Ground-state phase diagram of the Ising model on the lattice of corner-sharing octahedra

The infinite lattice of corner-sharing octahedra consists of the integer points (x, y, z) with exactly one odd coordinate, with metric R² = x² + y² + z². Each site has a spin σ = ±1, and H = Σ J σᵢσⱼ, counting each pair once, with couplings labelled by symmetry class.

class | R² | example | pairs per site
1 | 2 | (1,0,0) to (0,1,0) | 4
2 | 4 | (0,1,0) to (2,1,0), ends share 2 class-1 neighbours | 2
2′ | 4 | (−1,0,0) to (1,0,0), ends share 4 class-1 neighbours | 1

Bound the ground-state energy per site, E₀, for all real J₁, J₂ and J₂′.

With spatial averages C = ⟨σᵢσⱼ⟩, the energy per site is E = 4J₁C₁ + 2J₂C₂ + J₂′C₂′. An inequality that holds in every state of a small cluster can be averaged over all the cluster's symmetry images. That makes it a linear constraint on these moments in any configuration, periodic or not. Below, a, b, c, … are the values on a cluster's sites, in order, and brackets give the classes of their pairs.

On the right triangle a (−1,0,0), b (1,0,0), c (0,1,0) [ac, bc in class 1; ab in 2′], ⟨(a+b−c)²⟩ = 3 − 4C₁ + 2C₂′ ≥ 1, as the sum is odd, so L₁ = 1 − 2C₁ + C₂′ ≥ 0.
On the right triangle a (1,0,0), b (0,1,0), c (2,1,0) [ab, ac in 1; bc in 2], (b+c−a)² ≥ 1 gives L₂ = 1 − 2C₁ + C₂ ≥ 0.
On the sites of L₂, (a+b+c)² ≥ 1 gives L₃ = 1 + 2C₁ + C₂ ≥ 0.
On (1,0,0), (0,1,0), (0,0,1) [all pairs in class 1], (a+b+c)² ≥ 1 gives L₄ = 1 + 3C₁ ≥ 0.
On a (0,−1,0), b (−1,0,0), c (1,0,0), d (0,1,0), e (0,0,1) [ab, ac, ae, bd, be, cd, ce, de in 1; ad, bc in 2′], ⟨(a+b+c+d+e)²⟩ = 5 + 16C₁ + 4C₂′ ≥ 1, so L₅ = 1 + 4C₁ + C₂′ ≥ 0.

These, with the obvious 1 − C₂ ≥ 0 and 1 − C₂′ ≥ 0, enclose a polytope with 8 vertices. As E is linear, its least value at a vertex bounds E₀ from below.

vertex | k with Lₖ = 0 | C₁ | C₂ | C₂′ | E
I | 1, 2 | 1 | 1 | 1 | 4J₁ + 2J₂ + J₂′
II | 4 | −1/3 | 1 | 1 | (6J₂ + 3J₂′ − 4J₁)/3
III | 1, 2, 3, 5 | 0 | −1 | −1 | −2J₂ − J₂′
IV | 4, 5 | −1/3 | 1 | 1/3 | (6J₂ + J₂′ − 4J₁)/3
V | 2, 3 | 0 | −1 | 1 | J₂′ − 2J₂
VI | 3, 4 | −1/3 | −1/3 | 1 | (3J₂′ − 4J₁ − 2J₂)/3
VII | 3, 4, 5 | −1/3 | −1/3 | 1/3 | (J₂′ − 4J₁ − 2J₂)/3
VIII | 1, 5 | 0 | 1 | −1 | 2J₂ − J₂′

Periodic structures realize these:
I: σ = +1 everywhere.
II: σ = −1 only where x ≡ 1 mod 2 (3-site cell).
III: σ = −1 only where x + y + z ≡ 1 mod 4 (6-site cell).
IV: σ = −1 only at (1,0,0), (0,0,1), (1,0,2), with periods (2,0,0), (0,2,0), (0,0,4) (6-site cell).
V: σ = −1 only at (0,1,0), (1,2,0), (0,3,0), (0,0,1), (1,0,2), (0,0,3), with periods (2,2,2), (2,−2,2), (−2,2,2) (12-site cell).
VI: σ = −1 only at (0,1,0), (1,2,0), (0,3,0), (0,0,1), (1,2,2), (0,0,3), with periods (2,0,2), (2,0,−2), (0,4,0) (12-site cell).
VII: σ = −1 only at (0,1,0), (1,2,0), (0,0,1), (1,2,2), (0,3,2), (0,0,3), with periods (2,0,2), (2,0,−2), (0,4,0) (12-site cell).
VIII: σ = −1 only at (1,0,0), (0,1,0), (2,1,0), (1,2,0), (0,0,1), (2,0,1), (0,2,1), (2,2,1), (1,0,2), (0,1,2), (2,1,2), (1,2,2), with periods (4,0,0), (0,4,0), (0,0,4) (24-site cell).

As all 8 are realized, the bound is always exact. A realized vertex is a ground state wherever no adjacent vertex (in brackets) is lower, for example:
II: J₁ ≥ 0 (I), J₂′ ≤ 0 (IV), J₂ ≤ 0 (VI).
III: 2J₁ + 2J₂ + J₂′ ≥ 0 (I), J₂′ ≥ 0 (V), J₂ + J₂′ ≥ J₁ (VII), J₂ ≥ 0 (VIII).
IV: J₂′ ≥ 0 (II), J₂ ≤ 0 (VII), J₁ ≥ J₂′ (VIII).
V: J₁ + J₂ ≥ 0 (I), J₂′ ≤ 0 (III), J₂ ≥ J₁ (VI).
VI: J₂ ≥ 0 (II), J₁ ≥ J₂ (V), J₂′ ≤ 0 (VII).
VII: J₁ ≥ J₂ + J₂′ (III), J₂ ≥ 0 (IV), J₂′ ≥ 0 (VI).
VIII: 2J₁ + J₂′ ≥ 0 (I), J₂ ≤ 0 (III), J₂′ ≥ J₁ (IV).

The last table starts from the box in which each moment has its own range, and admits the Lₖ by cluster size. It counts the region's vertices and those that a structure realizes. The searches whose results were kept took 0.6 s.

inequalities | vertices | realized | relative volume
none | 8 | 1 | 3.81
up to 3 sites | 8 | 6 | 1.16
up to 5 sites | 8 | 8 | 1.00